The two lowest ⁴Pᵉ levels of Fe²³⁺, by Lehmann's method

Fe²³⁺ has three electrons around a clamped point nucleus of charge Z = 26. In the continuum, H = Σᵢ(pᵢ²/2 − 26/rᵢ) + Σᵢ<ⱼ 1/rᵢⱼ hartree. The sector ⁴Pᵉ has spin 3/2, L = 1 and even parity, with multiplets at E₁ ≤ E₂ ≤ …. Enclose E₁ and E₂.

Bounds and ranges are rounded outwards (lower ends down, upper ends up), with c and η rounded up. Gaps and the last table's ranges come from the printed numbers.

For a large nuclear charge Z, first-order perturbation theory gives:
order as Z → ∞ | configuration | energy | at Z = 26
1 | 1s2p² | −(3/4)Z² + 0.6155Z | −491.00
2 | 1s2p3p | −(49/72)Z² + 0.4264Z | −448.97
3 | 1s2p4p | −(21/32)Z² + 0.3413Z | −434.75

Lehmann's method needs a proved count of the ⁴Pᵉ levels below some ρ. Bazley's inequality 1/r₁₂ ≥ P(P r₁₂ P)⁻¹P gives solvable Hamiltonians below H, where P projects on pairs from a set of hydrogenic and compact Slater-type orbitals. All omitted orbitals of each l are lowered to the first of them (marked ≥) and feel no repulsion, so the lowest state that uses one is infinitely degenerate, and caps every bound.
orbitals | states | cap (core + omitted orbitals) | E₁ ≥ | E₂ ≥ | E₃ ≥
no repulsion | – | – | −507 | −460.056 | −443.625
1s, 2p–4p | 6 | ³P° + ≥5p at −430.941 | −493.094 | −450.578 | −436.148
1s, 2p–5p + 5 compact | 103 | ³P° + ≥6p at −426.164 | −491.510 | −449.417 | −435.104
1s, 2p–5p, 3d + 25 compact | 2632 | ³P° + ≥6p at −426.105 | −491.342 | −449.222 | −434.940
1s, 2p–8p, 3d–4d + 25 compact | 4029 | ³P° + ≥9p at −420.889 | −491.341 | −449.221 | −434.937

From above, 450 Gaussians exp(−Σ aᵢⱼ rᵢ·rⱼ) times one component of u × v, with u and v linear in the rᵢ, projected on ⁴Pᵉ, give E₁ ≤ −491.310847 and E₂ ≤ −449.20319. E₁ and E₂ are at least 42 apart; E₂ and E₃ are at least 14 apart. So exactly two levels lie below ρ = −434.937.

If (H − x)(H − ρ)/(H + c) is negative on a j-dimensional trial space, with H + c > 0, at least j levels lie between x and ρ. For normalized Ritz vectors ψᵢ with values Uᵢ, the inverse is needed only on Rᵢ = (H − Uᵢ)ψᵢ, and only from above (Goerisch). Split H into kinetic and potential energy, T + V. In this sector H ≥ −491.341, so a dilation gives 0.75T + V ≥ −491.341/0.75. Hence H + c ≥ 0.25(T + 40) for c = 666 ≥ 0.25 × 40 + 491.341/0.75. Heat kernels then give a matrix η ≥ ⟨Rᵢ,(T + 40)⁻¹Rⱼ⟩. As (ρ + c)/0.25 ≤ 925, level i loses about 925ηᵢᵢ/(ρ − Uᵢ) while that is well below the spacings. Otherwise a higher vector's loss can drag down the levels beneath it. The proved bounds solve the whole 2×2 problem, in ball arithmetic.
10 Gaussians (1.2 s):
  U₁ = −489.360, ‖R₁‖² = 61900, η₁₁ = 1.51, proved E₁ ≥ −547.5
  U₂ = −446.428, ‖R₂‖² = 63800, η₂₂ = 2.32, proved E₂ ≥ −511.3
30 Gaussians (4.4 s):
  U₁ = −491.244, ‖R₁‖² = 21900, loss ≈ 925 × 0.0601/56.3 = 0.99, proved E₁ ≥ −492.227
  U₂ = −449.078, ‖R₂‖² = 24200, loss ≈ 925 × 0.0955/14.1 = 6.3, proved E₂ ≥ −455.15
80 Gaussians (11 s):
  U₁ = −491.3093, ‖R₁‖² = 5500, loss ≈ 925 × 0.00156/56.4 = 0.026, proved E₁ ≥ −491.3348
  U₂ = −449.199, ‖R₂‖² = 5600, loss ≈ 925 × 0.00339/14.3 = 0.22, proved E₂ ≥ −449.420
200 Gaussians (41 s):
  U₁ = −491.310816, ‖R₁‖² = 858, loss ≈ 925 × 5.33×10⁻⁵/56.4 = 8.7×10⁻⁴, proved E₁ ≥ −491.311690
  U₂ = −449.20313, ‖R₂‖² = 1060, loss ≈ 925 × 9.76×10⁻⁵/14.3 = 0.0063, proved E₂ ≥ −449.20946
450 Gaussians (120 s):
  U₁ = −491.310847, ‖R₁‖² = 322, loss ≈ 925 × 1.83×10⁻⁵/56.4 = 3.0×10⁻⁴, proved E₁ ≥ −491.311147
  U₂ = −449.20319, ‖R₂‖² = 337, loss ≈ 925 × 3.81×10⁻⁵/14.3 = 0.0025, proved E₂ ≥ −449.20566

Lower bounds with 450 Gaussians, and gaps relative to binding energies of about 74.6 and 32.5:
method | E₁ | E₂
comparison Hamiltonian | −491.341 (0.040%) | −449.221 (0.055%)
Lehmann without the weight 1/(H + c) | −497.02 (7.7%) | −472.8 (73%)
one vector, ρ = the next comparison level | −491.311222 (0.00050%) | −449.20566 (0.0076%)
one vector, ρ = the bound just proved for the level above | −491.311222 (0.00050%) | −449.20566 (0.0076%)
both vectors together | −491.311147 (0.00040%) | −449.20566 (0.0076%)
For E₁, moving ρ from −449.221 to −434.937 by including the higher vector narrows the gap by a factor of 1.3.

A core with L = 0 and even parity can't couple with a free electron to Pᵉ. The ⁴Pᵉ continuum starts at the lowest ³P° level of Fe²⁴⁺, which a separate calculation puts in [−416.70507, −416.70471]. The best enclosures follow, with each binding energy also written as 288/ν². The last two columns are the trial states', and uncertified.
i | Eᵢ | Eᵢ − E₁ | binding | ν | ⟨Σrᵢ⟩ | repulsion
1 | [−491.311147, −491.310847] | 0 | [74.60577, 74.60644] | [1.9647535, 1.9647624] | 0.460 | 15.37
2 | [−449.20566, −449.20319] | [42.1051, 42.1080] | [32.4981, 32.5010] | [2.97678, 2.97693] | 0.769 | 10.62